Choosing moments to bound the energy of a ring of 7 sites with bonds to first and second neighbours in the Hubbard model

The seven sites have one orbital each, and the 14 bonds are 1–2–…–7, 1–3, 1–6, 1–7, 2–4, 2–7, 3–5, 4–6 and 5–7. The Hamiltonian is H = −t Σ hᵢⱼ + U Σ nᵢ↑nᵢ↓, where hᵢⱼ = Σσ (c†ᵢσ cⱼσ + h.c.) hops along a bond. Here t = 1 and U = 3, so energies are in units of t.

E₀ is the lowest energy of this finite lattice model with five electrons. Which of 11 families of constraints raise a lower bound on it most?

Bounds are rounded outwards (lower ones down, upper ones up), and in the table of candidates, shares between 1.5% and 2% are rounded down. Unless stated otherwise, gaps and percentages come from the printed numbers.

The one-electron levels are −4, −0.802 (twice), 0.555 (twice) and 2.247 (twice), so five free electrons leave an open shell, with three in the two orbitals at −0.802, at a total of −10.41. With the interaction, the best determinant found gives E₀ ≤ −7.98182, and a Lanczos vector of spin 1/2 over 735 determinants gives E₀ ≤ −8.52846. Their difference, 0.54664, serves as the correlation energy.

A ground state chosen with total Sᶻ = ½ makes the matrix ⟨A†B⟩ positive semidefinite for A, B in any list of operators, and has ⟨A†(Σnᵢ − 5)⟩ = ⟨A†(Sᶻ − ½)⟩ = 0, so the least ⟨H⟩ under these conditions is a lower bound. The first list has 1, cᵢσ, nᵢ, nᵢ↑nᵢ↓, cᵢ↑cᵢ↓, the spins Sᵢ and their adjoints. Operators that lead to an impossible sector are set to annihilate the state. Averaging over the 14 permutations of the sites that preserve H leaves 33 unknown moments, and the bound is −10.40582, which up to rounding is no better than dropping the interaction. No state has the optimal moments found. They make site 1 empty, single and double with probabilities p₀ = 0.286, p₁ = 0.714 and p₂ = 0.000, for which Cauchy–Schwarz limits √(⟨h₁₂⟩² + ⟨h₁₃⟩² + ⟨h₁₆⟩² + ⟨h₁₇⟩²) to √(8p₁)(√p₀ + √p₂) = 1.28, yet they have √(1.106² + 0.381² + 0.381² + 1.106²) = 1.65.

At site 1 the equations of motion are
  [c₁↑, H] = −c₂↑ − c₃↑ − c₆↑ − c₇↑ + 3n₁↓c₁↑,
  [n₁↓c₁↑, H] = 3n₁↓c₁↑ − (n₁↓c₂↑ − S⁻₁c₂↓ + c†₂↓c₁↑c₁↓) − (n₁↓c₃↑ − S⁻₁c₃↓ + c†₃↓c₁↑c₁↓) − (n₁↓c₆↑ − S⁻₁c₆↓ + c†₆↓c₁↑c₁↓) − (n₁↓c₇↑ − S⁻₁c₇↓ + c†₇↓c₁↑c₁↓).
They suggest some of these 11 candidates, each taken together with adjoints, spin-rotated images and i ↔ j:
- Hubbard operators: nᵢ↓cᵢ↑ on the 7 sites
- bond hops: c†ᵢσ cⱼσ′ on the 14 bonds
- bond pairs: cᵢσ cⱼσ′ on the 14 bonds
- spin-dressed electrons: Sᶻᵢcⱼ↑ + S⁻ᵢcⱼ↓ on the 14 bonds
- pair-dressed holes: c†ⱼ↓cᵢ↑cᵢ↓ on the 14 bonds
- electron triples: cᵢ↑cᵢ↓cⱼ↑ on the 14 bonds
- exchange operators: Sᵢ·Sⱼ on the 14 bonds
- distant spin dressings: Sᶻᵢcₖ↑ + S⁻ᵢcₖ↓ on the 7 pairs i, k two bonds apart
- distant hops: c†ᵢσ cₖσ′ on the 7 pairs i, k two bonds apart
- two-site density matrices: ρ ⪰ 0 on the 14 bonds
- three-site density matrices: ρ ⪰ 0 on the 28 connected triples

Each round tries every candidate left. The table gives the share of the remaining gap that it closes, and the best is kept. A row ends when its family is kept. We stop after six rounds. Figures for sets whose bounds aren't printed use unrounded values.

candidate | round 1 | round 2 | round 3 | round 4 | round 5 | round 6
Hubbard operators | 63%
bond hops | 51% | 14% | 16% | 8% | 7% | 13%
bond pairs | 29% | 0% | 0% | 3% | 4% | 3%
spin-dressed electrons | 0% | 63%
pair-dressed holes | 44% | 21% | 21% | 17%
electron triples | 0% | 0% | 1% | 1% | 1.7% | 1%
exchange operators | 0% | 0% | 0% | 0.2% | 1% | 1%
distant spin dressings | 0% | 57% | 24% | 15% | 17%
distant hops | 0% | 0% | 2% | <0.1% | 0% | 1%
two-site density matrices | 31% | 17% | 1% | 0% | 0% | 0%
three-site density matrices | 52% | 42% | 29%

round | added | moments | largest block | seconds for the kept set | E₀ ≥ | gap/correlation energy
1 | Hubbard operators | 45 | 11 | 0.03 | −9.22695 | 128%
2 | spin-dressed electrons | 147 | 22 | 0.1 | −8.79038 | 48%
3 | three-site density matrices | 442 | 22 | 0.5 | −8.71437 | 34%
4 | pair-dressed holes | 534 | 36 | 0.7 | −8.68210 | 28%
5 | distant spin dressings | 607 | 43 | 1.4 | −8.65635 | 23%
6 | bond hops | 659 | 43 | 1.3 | −8.64011 | 20%

The spin-dressed electrons work together with the Hubbard operators: they raise the bound by under 0.001 in round 1, but by 0.43657 in round 2. Once the spin-dressed electrons are in, the gain from distant spin dressings falls from 0.399 to 0.063. Leaving one family out of the final set multiplies its gap by 2.1 (Hubbard operators), 1.85 (spin-dressed electrons), 1.27 (three-site density matrices), 1.28 (pair-dressed holes), 1.27 (distant spin dressings) and 1.15 (bond hops).

Here are some uncertified moments of the optima found, beside the symmetry-averaged trial state's. Spin correlations are left out where the energy needn't fix them yet.

moment | round 1 | round 2 | round 6 | trial state
⟨n₁↑n₁↓⟩ | 0.035 | 0.052 | 0.056 | 0.062
⟨h₁₂⟩ | 0.981 | 1.008 | 0.989 | 1.004
⟨h₁₃⟩ | 0.444 | 0.405 | 0.412 | 0.401
⟨S₁·S₂⟩ | – | −0.169 | −0.151 | −0.151
⟨S₁·S₃⟩ | – | −0.055 | −0.048 | −0.033

The mean occupations per one-electron orbital, each rounded on its own, are:

level | round 1 | round 2 | round 6 | trial state
−4.000 | 1.984 | 1.952 | 1.951 | 1.950
−0.802 | 1.366 | 1.410 | 1.388 | 1.404
0.555 | 0.142 | 0.098 | 0.117 | 0.097
2.247 | 0.000 | 0.017 | 0.020 | 0.024

With the multipliers checked in interval arithmetic, the families kept give −8.64011 ≤ E₀ ≤ −8.52846. For other values of U, here is the bracket with the first list and Hubbard operators, and the share of it that one more family closes.

U | −8 | −2 | 1 | 2 | 4 | 8 | 16
E₀ ≤ | −21.503 | −12.458 | −9.633 | −9.017 | −8.135 | −7.142 | −6.294
E₀ ≥ | −23.238 | −13.017 | −9.832 | −9.500 | −9.001 | −8.382 | −7.770
bond hops | 0% | 6% | 29% | 21% | 10% | 6% | 2%
bond pairs | 0% | 0% | 0% | 0% | 0% | 0% | 0%
spin-dressed electrons | 10% | 16% | 59% | 62% | 62% | 60% | 58%
pair-dressed holes | 17% | 28% | 43% | 29% | 17% | 11% | 6%
electron triples | 0% | 0% | 0% | 0% | 0% | 0% | 0%
exchange operators | 0% | 0% | 0% | 0% | 0% | 0% | 0%
distant spin dressings | 16% | 32% | 62% | 59% | 56% | 55% | 48%
distant hops | 0% | 0% | 0% | 0% | 0% | 0% | 0%
two-site density matrices | 11% | 6% | 18% | 18% | 17% | 15% | 12%
three-site density matrices | 45% | 41% | 35% | 40% | 42% | 43% | 42%